Order of two Bloch levels at X in an orthorhombic lattice with space group Pnc2

A particle in the infinite continuum has H = −∇² + V, with

V = 0.3 C₁ + 0.3 C₂ + 0.4 C₃ − 0.6 C₄
C₁ = cos x
C₂ = sin 2z
C₃ = sin x sin y
C₄ = cos x cos y sin z

The coordinates are the phases bᵢ·r of the cell's reciprocal basis, so ∇² = ∂x² + 1.5∂y² + 0.5∂z², with energies in units of ħ²b₁²/2m. Reciprocal vectors G = (h, j, l) have integer entries, and |G|² = h² + 1.5j² + 0.5l².

At Bloch vector k = (1/2, 0, 0), sector A is even under (x, y, z) → (x, −y + π, z + π), and odd under (−x, y + π, z + π). Sector B is even under (−x, y + π, z + π) and (−x, −y, z). Bound their lowest levels, E_A and E_B, and Δ = E_B − E_A.

Bounds are rounded outwards (lower ones down, upper ones up). Percentages and bounds on Δ come from the printed numbers.

Term by term V ≥ −(0.3×1 + 0.3×1 + 0.4×1 + 0.6×1) = −1.6, and subdividing the cell proves V ≥ v = −1.08.

Sector A has symmetrized waves of kinetic energy 0.25, 1.75, 2.25, …, of which 15 are needed.

function | kinetic energy t | mean square
f₁ = sin(x/2) | 0.25 | 1/2
f₂ = cos(x/2) sin y | 1.75 | 1/4
f₃ = sin(3x/2) | 2.25 | 1/2
f₄ = sin(x/2) cos y sin z | 2.25 | 1/8
f₅ = sin(x/2) cos y cos z | 2.25 | 1/8
f₆ = sin(x/2) sin 2z | 2.25 | 1/4
f₇ = cos(3x/2) sin y | 3.75 | 1/4
f₈ = cos(x/2) sin y sin 2z | 3.75 | 1/8
f₉ = sin(3x/2) cos y sin z | 4.25 | 1/8
f₁₀ = sin(3x/2) cos y cos z | 4.25 | 1/8
f₁₁ = sin(3x/2) sin 2z | 4.25 | 1/4
f₁₂ = cos(3x/2) sin y sin 2z | 5.75 | 1/8
f₁₃ = sin(x/2) cos y cos 3z | 6.25 | 1/8
f₁₄ = sin(3x/2) cos y cos 3z | 8.25 | 1/8
f₁₅ = sin(x/2) cos 4z | 8.25 | 1/4

C₁f₁ = −(1/2) f₁ + (1/2) f₃
C₂f₁ = f₆
C₃f₁ = (1/2) f₂ − (1/2) f₇
C₄f₁ = −(1/2) f₄ + (1/2) f₉
Vf₁ = −0.15 f₁ + 0.2 f₂ + 0.15 f₃ + 0.3 f₄ + 0.3 f₆ − 0.2 f₇ − 0.3 f₉
C₁f₆ = −(1/2) f₆ + (1/2) f₁₁
C₂f₆ = (1/2) f₁ − (1/2) f₁₅
C₃f₆ = (1/2) f₈ − (1/2) f₁₂
C₄f₆ = −(1/4) f₅ + (1/4) f₁₀ + (1/4) f₁₃ − (1/4) f₁₄
Vf₆ = 0.15 f₁ + 0.15 f₅ − 0.15 f₆ + 0.2 f₈ − 0.15 f₁₀ + 0.15 f₁₁ − 0.2 f₁₂ − 0.15 f₁₃ + 0.15 f₁₄ − 0.15 f₁₅

So f₁ has energy θ = 0.25 − 0.15 = 0.1, and squared couplings (after normalization) w₂ = 0.2²/2 = 0.02, w₃ = 0.15² = 0.0225, w₄ = 0.3²/4 = 0.0225, w₆ = 0.3²/2 = 0.045, w₇ = 0.2²/2 = 0.02 and w₉ = 0.3²/4 = 0.0225. Orthogonal to f₁ and f₆, H ≥ t + v ≥ 1.75 − 1.08 = 0.67. So E = −0.005 is a lower bound if the Schur complement of H − E on f₁ and f₆ is nonnegative. Each other function lowers that by at most the product of its couplings over t + v − E, which leaves 1/2 × [[a, b], [b, c]], with
a = 0.105 − 0.02/0.675 − 0.045/1.175 − 0.02/2.675 − 0.0225/3.175 ≥ 0.0225
c = 1.0525 − 0.005625/1.175 − 0.01/2.675 − 0.016875/3.175 − 0.01/4.675 − 0.005625/5.175 − 0.016875/7.175 ≥ 1.033
b = 0.15
As a > 0 and ac ≥ b², E_A ≥ −0.005. From above, f₁ + u f₆ has energy (0.1 + 0.3 u + 1.05 u²)/(1 + 0.5 u²), and u = −0.15 gives E_A ≤ 0.078.

Sector B starts at t = 0.25, 1.75, 2.25, …, of which 15 are needed.

function | t | mean square
g₁ = cos(x/2) | 0.25 | 1/2
g₂ = sin(x/2) sin y | 1.75 | 1/4
g₃ = cos(3x/2) | 2.25 | 1/2
g₄ = cos(x/2) cos y cos z | 2.25 | 1/8
g₅ = cos(x/2) cos y sin z | 2.25 | 1/8
g₆ = cos(x/2) sin 2z | 2.25 | 1/4
g₇ = sin(3x/2) sin y | 3.75 | 1/4
g₈ = sin(x/2) sin y sin 2z | 3.75 | 1/8
g₉ = cos(3x/2) cos y cos z | 4.25 | 1/8
g₁₀ = cos(3x/2) cos y sin z | 4.25 | 1/8
g₁₁ = cos(3x/2) sin 2z | 4.25 | 1/4
g₁₂ = sin(3x/2) sin y sin 2z | 5.75 | 1/8
g₁₃ = cos(x/2) cos y cos 3z | 6.25 | 1/8
g₁₄ = cos(3x/2) cos y cos 3z | 8.25 | 1/8
g₁₅ = cos(x/2) cos 4z | 8.25 | 1/4

C₁g₁ = (1/2) g₁ + (1/2) g₃
C₂g₁ = g₆
C₃g₁ = (1/2) g₂ + (1/2) g₇
C₄g₁ = (1/2) g₅ + (1/2) g₁₀
Vg₁ = 0.15 g₁ + 0.2 g₂ + 0.15 g₃ − 0.3 g₅ + 0.3 g₆ + 0.2 g₇ − 0.3 g₁₀
C₁g₆ = (1/2) g₆ + (1/2) g₁₁
C₂g₆ = (1/2) g₁ − (1/2) g₁₅
C₃g₆ = (1/2) g₈ + (1/2) g₁₂
C₄g₆ = (1/4) g₄ + (1/4) g₉ − (1/4) g₁₃ − (1/4) g₁₄
Vg₆ = 0.15 g₁ − 0.15 g₄ + 0.15 g₆ + 0.2 g₈ − 0.15 g₉ + 0.15 g₁₁ + 0.2 g₁₂ + 0.15 g₁₃ + 0.15 g₁₄ − 0.15 g₁₅

Here θ = 0.25 + 0.15 = 0.4, and w₂ = 0.2²/2 = 0.02, w₃ = 0.15² = 0.0225, w₅ = 0.3²/4 = 0.0225, w₆ = 0.3²/2 = 0.045, w₇ = 0.2²/2 = 0.02 and w₁₀ = 0.3²/4 = 0.0225. Keeping g₁ and g₆, with E = 0.263 below 1.75 − 1.08:
a = 0.137 − 0.02/0.407 − 0.045/0.907 − 0.02/2.407 − 0.0225/2.907 ≥ 0.0221
c = 1.0685 − 0.005625/0.907 − 0.01/2.407 − 0.016875/2.907 − 0.01/4.407 − 0.005625/4.907 − 0.016875/6.907 ≥ 1.0464
b = 0.15
As a > 0 and ac ≥ b², E_B ≥ 0.263. From above, g₁ + u g₆ has energy (0.4 + 0.3 u + 1.2 u²)/(1 + 0.5 u²), and u = −0.15 gives E_B ≤ 0.378.

So far 0.185 ≤ Δ ≤ 0.383, which already puts A lower. Now let P project on a sector's n functions of least kinetic energy, listed above or not. Ritz's upper bound ignores the rest. Schur's lower bound keeps the couplings to them, but lowers V to −1.08 among them. Aronszajn's lowers W = V + 1.08 ≥ 0 to WP(PWP)⁻¹PW, and also bounds the second level, which Temple's inequality needs.

sector | n | Ritz (upper) | Schur | Aronszajn | Temple | (upper − best lower)/splitting | time
A | 1 | 0.10 | −0.02 | −0.01 | −0.16 | 37% | 4 ms
A | 7 | 0.046 | 0.027 | 0.028 | 0.015 | 6.1% | 4 ms
A | 16 | 0.03292 | 0.03253 | 0.03254 | 0.03148 | 0.13% | 5 ms
A | 36 | 0.032597 | 0.032576 | 0.032576 | 0.032472 | 0.0071% | 8 ms
A | 85 | 0.03257830 | 0.03257820 | 0.03257820 | 0.03257735 | 3.4×10⁻⁵% | 19 ms
B | 1 | 0.40 | 0.24 | 0.25 | −0.09 | 51% | 4 ms
B | 7 | 0.339 | 0.324 | 0.324 | 0.305 | 5.1% | 4 ms
B | 16 | 0.32838 | 0.32796 | 0.32797 | 0.32625 | 0.14% | 5 ms
B | 36 | 0.328047 | 0.328031 | 0.328031 | 0.327918 | 0.0054% | 8 ms
B | 85 | 0.32803272 | 0.32803261 | 0.32803261 | 0.32803134 | 3.7×10⁻⁵% | 19 ms

Hence 0.29545431 ≤ Δ ≤ 0.29545452, and A is lower. Among all the levels at this k (uncertified), E_A is band 1 and E_B is band 2.

First-order perturbation theory gives Δ = 0.3. Second order gives 0.1 − 0.02/1.5 − 0.09/2 − 0.02/3.5 − 0.0225/4 ≈ 0.03033 for A, which is provably too low, by about 0.76% of |Δ|. For B it gives 0.4 − 0.02/1.5 − 0.09/2 − 0.02/3.5 − 0.0225/4 ≈ 0.33033, which is provably too high, by about 0.78% of |Δ|.

Against E_B ≈ 0.3280326 (from a more precise calculation), at n = 16 the Ritz value, 0.3283772, is 0.0003446 too high and the Schur bound, 0.3279695, is 0.0000631 too low. The omitted part of the state has mean kinetic energy 7.7 and mean potential 0.03 (uncertified), where the bound assumes −1.08. Giving every omitted function the least of their kinetic energies, 6.25, makes the Schur bound 0.3278386, which multiplies its error by 3.1. Using the floor −1.6 instead makes the Schur bound 0.3279316, which multiplies its error by 1.6.